Temple's bound for LiH₅⁷⁺ as a pentagonal pyramid

Nuclei 1–5 (charge 1) are at height z = 0, 2.125 from the z axis, at azimuths 0°, 72°, …, 288°; nucleus 6 (charge 3) is at (0,0,2.5). They are held fixed. An electron in ℝ³, at distances r₁, …, r₆ from them, has H = −½Δ − 1/r₁ − … − 1/r₅ − 3/r₆ in atomic units. We enclose its ground energy E from a trial function's mean ⟨H⟩ and variance σ².

Bounds are rounded outwards (lower ones down, upper ones up), and gaps come from the printed numbers. Each basis's ⟨H⟩ and Eckart's numerator are rounded up, and ρ and Eckart's denominator down.

The point group C₅v makes the sites within {1–5} equivalent. The distances, which the sums use unrounded, are
site | to 1 | to 2 | to 3 | to 4 | to 5 | to 6 | others' charge/distance, summed | ⟨H⟩ in its 1s orbital
1 | 0 | 2.50 | 4.04 | 4.04 | 2.50 | 3.28 | 2.21 | −2.68
6 | 3.28 | 3.28 | 3.28 | 3.28 | 3.28 | 0 | 1.52 | −6.02

The ground state has no node, so the group leaves it unchanged, and all trial functions below are invariant too. If ρ is at most the next level of that symmetry, then ⟨(H−E)(H−ρ)⟩ ≥ 0, so E ≥ ⟨H⟩ − σ²/(ρ − ⟨H⟩) once ⟨H⟩ < ρ. Birman–Schwinger with N Sturmian shells on each of the 6 sites and a bounded tail certifies these floors under the first three such levels:
N | lowest | second | third | time
2 | −10.9 | −5.57 | −5.02 | 10 ms
4 | −8.01 | −3.46 | −3.14 | 10 ms
6 | −6.92 | −3.30 | −2.76 | 20 ms
8 | −6.47 | −3.25 | −2.65 | 50 ms
12 | −6.19 | −3.23 | −2.58 | 0.2 s
18 | −6.084 | −3.216 | −2.559 | 3.6 s
So take ρ = −3.22.

As a first trial function u, add up
2e^(−0.8r₆²) + 10e^(−4r₆²) + 8e^(−25r₆²).
With T = −½Δ and V = T − H, normalized u has ⟨T⟩ = 4.67, ⟨V⟩ = 10.64, ‖Tu‖² = 77.6, 2⟨Tu,Vu⟩ = 209.0 and ⟨V²⟩ = 187.5. So ⟨H⟩ is in [−5.97, −5.96] and σ² = ‖Hu‖² − ⟨H⟩² ≈ 77.6 − 209.0 + 187.5 − 35.6, from unrounded integrals, is at most 20.6, which gives E ≥ −5.97 − 20.6/2.74 ≥ −13.5.

Now give each site Gaussians with exponents 0.2×2.5ʲ, j = 0–31 for s, 1–10 for p, 1–6 for d and 2–4 for f, and keep their combinations of that symmetry; the interval integrals take 4.8 s. Temple uses the Ritz vector, and Lehmann's bound is Temple's maximized over the basis, which grows in j or in angular momentum, whichever gives the smaller σ². The split is the percentage of σ² within 0.04 of a site, from 0.04 to 0.4, and beyond 0.4 (uncertified).
basis | size | ⟨H⟩ | σ² ≤ | split | Temple | Lehmann | its gap/(−E)
s, j≤3 | 8 | −5.588 | 20.0 | 38/54/8 | −14.04 | −9.32 | 62%
s, j≤6 | 14 | −6.010 | 15.2 | 87/13/<1 | −11.46 | −8.49 | 41%
s, j≤10 | 22 | −6.023 | 3.07 | 99/1/<1 | −7.12 | −6.86 | 14%
s, j≤15 | 32 | −6.023 | 0.337 | 96/<1/4 | −6.15 | −6.14 | 1.9%
s, j≤20 | 42 | −6.0239 | 0.0472 | 69/3/28 | −6.041 | −6.041 | 0.28%
s, j≤25 | 52 | −6.02397 | 0.0177 | 19/8/73 | −6.0303 | −6.0301 | 0.10%
sp, j≤25 | 82 | −6.02738 | 0.00391 | 85/1/14 | −6.0288 | −6.0288 | 0.024%
sp, j≤31 | 94 | −6.027387 | 0.000828 | 28/6/66 | −6.02769 | −6.02765 | 0.0044%
spd, j≤31 | 118 | −6.027449 | 0.000486 | 48/8/44 | −6.02763 | −6.02761 | 0.0027%
spdf, j≤31 | 133 | −6.027450 | 0.000477 | 48/8/44 | −6.02762 | −6.02761 | 0.0027%
In the last row Temple's bound is 0.000477/2.81 ≈ 0.00017 under ⟨H⟩, and beats the Sturmian floor −6.084.

Raising the top exponent from 1907 to 186265 divides σ² by 9.1 and lifts Temple's bound by 0.97, while the unrounded ⟨H⟩ moves by 6×10⁻⁵. A missing cusp costs variance in proportion to (charge × ψ)² at the site. The best ψ has |ψ| = 0.00057 at {1–5} and |ψ| = 2.9 at {6}, which, counting every site, predicts shares of <1% and 100%; within 0.04 of the sites, the row s, j≤10 has <1% and 100%. In the row s, j≤3, Lehmann's vector cuts Temple's error, measured from −6.027450, 2.4-fold although only 45% of it is the wanted state; 26% is the last row's second Ritz state, at −3.21.

Leaving out some of the 133 functions moves the two unrounded bounds as follows:
left out | ⟨H⟩ rises by | Lehmann falls by
j>10 | 6.1×10⁻⁵ | 0.37
exponents up to 0.5 | 0.0049 | 0.0024
p | 0.0030 | 0.0013
d | 6.0×10⁻⁵ | 4.1×10⁻⁵
f | 3.8×10⁻⁷ | 4.1×10⁻⁷
those on {1–5} | 1.1×10⁻⁶ | 1.3×10⁻⁶
those on {6} | 2.8 | no bound is left

With ρ = −5.57 from N = 2, Temple's last gap would be 0.0010 in place of 0.00017. Lehmann's method with two levels under ρ = −2.56 gives E ≥ −6.02758. Its floor for the second level of this symmetry is no better than the Sturmian one, which, with the second Ritz value, puts that level in [−3.2160, −3.2082], which is [2.8114, 2.8194] above E. By Eckart's inequality, at most (⟨H⟩ − E)/(ρ − E) ≤ 0.00013/2.80 ≤ 4.7×10⁻⁵ of the last Ritz vector's squared norm lies outside the true state. Altogether −6.02758 ≤ E ≤ −6.02745.